A sum of squares for a compass model in a field on an infinite stub chain

Each site has a spin ½ with Pauli matrices X, Y, Z, and a string is a product of these. H is the sum of h over all shifts of the site numbers by multiples of 3. Enclose the ground-state energy per cell, e₀, for
  (a) h = −X₁X₂ + 2Y₁Y₃ + 2Z₃Z₄ − 2Z₁ − 2Z₂ − Z₃
  (b) h = −Y₁Y₂ − 3Z₁Z₃ − 4X₃X₄ − 2X₁ − 2X₂ − X₃

Bounds are rounded outwards (lower ones down, upper ones up). Unless stated otherwise, percentages come from the rounded numbers as printed.

(a) Giving each term its own lowest eigenvalue, e₀ ≥ −10. The aim is to write the energy as a constant plus squares A†A, whose means cannot be negative. H is unchanged by shifts. Average the ground state over them, and write ≃ between operators that then have equal means. In A†A, two strings with real coefficients leave a cross term only if they commute, and a relative factor i reverses that. Take
  A₁ = 2 + 5Y₁Y₃ + Z₄ − 3iX₁Y₃ + iZ₁X₂Y₃
    A₁†A₁ = 40 + 20Y₁Y₃ + 4Z₄ + 10Y₁Y₃Z₄ − 30Z₁ − 10X₁X₂ ≃ 40 + 20Y₁Y₃ − 26Z₁ + 10Y₁Y₃Z₄ − 10X₁X₂
  A₂ = 2 + 2Z₃Z₄ − 8Z₃ − 7Z₄ + 5iY₁X₃
    A₂†A₂ = 146 + 120Z₃Z₄ − 60Z₃ − 60Z₄ − 20Y₁Y₃Z₄ + 80Y₁Y₃ ≃ 146 + 120Z₃Z₄ − 60Z₃ − 60Z₁ − 20Y₁Y₃Z₄ + 80Y₁Y₃
  A₃ = 3 − X₁X₂ − 3Z₂
    A₃² = 19 − 6X₁X₂ − 18Z₂
Let W = 6A₁†A₁ + 3A₂†A₂ + 20A₃², and compare it with the energy term by term:
operator | coefficient in W | in 180h
X₁X₂ | 6·(−10) + 20·(−6) = −180 | −180
Y₁Y₃ | 6·20 + 3·80 = 360 | 360
Z₃Z₄ | 3·120 = 360 | 360
Z₁ | 6·(−26) + 3·(−60) = −336 | −360
Z₂ | 20·(−18) = −360 | −360
Z₃ | 3·(−60) = −180 | −180
Y₁Y₃Z₄ | 6·10 + 3·(−20) = 0 | 0
1 | 6·40 + 3·146 + 20·19 = 1058 | 0
So 180h ≃ W − 1058 − 24Z₁. As ⟨W⟩ ≥ 0 and no string's mean exceeds 1 in size, e₀ ≥ (−1058 − 24)/180 = −541/90 ≥ −6.0112.

For an upper bound, take these blocks side by side (unnormalized, with Z = 1 on ↑), repeated every three sites:
  |↑↑⟩ − 5|↑↓⟩ + |↓↑⟩ on sites 1 and 3, with ⟨X₁⟩ = 2/27, ⟨Z₁⟩ = 25/27, ⟨Z₃⟩ = −23/27, ⟨Y₁Y₃⟩ = −10/27
  |↑⟩ on site 2, with ⟨X₂⟩ = 0, ⟨Z₂⟩ = 1
A term's mean is the product of its parts' means in the blocks. This gives ⟨h⟩ = 2·(−10/27) + 2·(−23/27)·(25/27) − 2·(25/27) − 2 + 23/27 = −3877/729 ≤ −5.3182.

Hence −6.0112 ≤ e₀ ≤ −5.3182, a gap of 13% of the trial energy's depth below the spectrum's mean (at 0). A ring of 12 sites gives −5.485 (uncertified). Of the unrounded lower bound's slack in that ring, in shares rounded to add up, the squares in turn hold 22%, 69%, 6%, and the leftover terms 3%.

(b) Term by term, e₀ ≥ −13. Average as before. Take
  A₁ = 6 − 6X₂ + iY₁Z₂
    A₁†A₁ = 73 − 72X₂ − 12Y₁Y₂
  A₂ = 10 − 8X₃X₄ − 2X₃ − 4iY₁Z₃ + iX₁Y₂Z₃
    A₂†A₂ = 185 − 160X₃X₄ − 40X₃ + 32X₄ + 64Y₁Y₃X₄ − 16X₁Y₂Y₃X₄ + 16Y₁Y₃ − 4X₁Y₂Y₃ ≃ 185 − 160X₃X₄ − 40X₃ + 32X₁ + 64Y₁Y₃X₄ − 16X₁Y₂Y₃X₄ + 16Y₁Y₃ − 4X₁Y₂Y₃
  A₃ = 10Z₁ − 9Z₃ − 8iY₁ + iY₃ + 2iX₁Y₂ + 4iY₃X₄
    A₃†A₃ = 266 − 180Z₁Z₃ − 160X₁ − 40Y₁Y₂ − 18X₃ − 72X₃X₄ − 16Y₁Y₃ − 64Y₁Y₃X₄ + 4X₁Y₂Y₃ + 8X₄ + 16X₁Y₂Y₃X₄ ≃ 266 − 180Z₁Z₃ − 152X₁ − 40Y₁Y₂ − 18X₃ − 72X₃X₄ − 16Y₁Y₃ − 64Y₁Y₃X₄ + 4X₁Y₂Y₃ + 16X₁Y₂Y₃X₄
Let W = 5A₁†A₁ + 3A₂†A₂ + 3A₃†A₃:
operator | in W | in 180h
Y₁Y₂ | 5·(−12) + 3·(−40) = −180 | −180
Z₁Z₃ | 3·(−180) = −540 | −540
X₃X₄ | 3·(−160) + 3·(−72) = −696 | −720
X₁ | 3·32 + 3·(−152) = −360 | −360
X₂ | 5·(−72) = −360 | −360
X₃ | 3·(−40) + 3·(−18) = −174 | −180
Y₁Y₃X₄ | 3·64 + 3·(−64) = 0 | 0
X₁Y₂Y₃X₄ | 3·(−16) + 3·16 = 0 | 0
Y₁Y₃ | 3·16 + 3·(−16) = 0 | 0
X₁Y₂Y₃ | 3·(−4) + 3·4 = 0 | 0
1 | 5·73 + 3·185 + 3·266 = 1718 | 0
So 180h ≃ W − 1718 − 24X₃X₄ − 6X₃. Thus e₀ ≥ (−1718 − 24 − 6)/180 = −437/45 ≥ −9.7112.

For an upper bound, start from the state with X₁ = X₂ = X₃ = 1, repeated every three sites. With c = cos θ and s = sin θ, U = exp(iθG/2) has U†PU = cP + i·sPG if P anticommutes with G. Apply U, with all its repeats, for
  G = Y₁Z₃, c₁ = 24/25, s₁ = 7/25
Only products of the fixed strings have nonzero means in the starting state, so ⟨Y₁Y₂⟩ = 0, ⟨Z₁Z₃⟩ = s₁ = 7/25, ⟨X₃X₄⟩ = c₁² = 576/625, ⟨X₁⟩ = ⟨X₃⟩ = c₁ = 24/25, ⟨X₂⟩ = 1. This gives ⟨h⟩ = −3·(7/25) − 4·(576/625) − 2·(24/25) − 2 − 24/25 = −9.4064.

Hence −9.7112 ≤ e₀ ≤ −9.4064, a gap of 3.2% of the trial energy's depth below the spectrum's mean (at 0). A ring of 12 sites gives −9.472. The squares hold 1%, 63%, 31%, and the leftover terms 5%.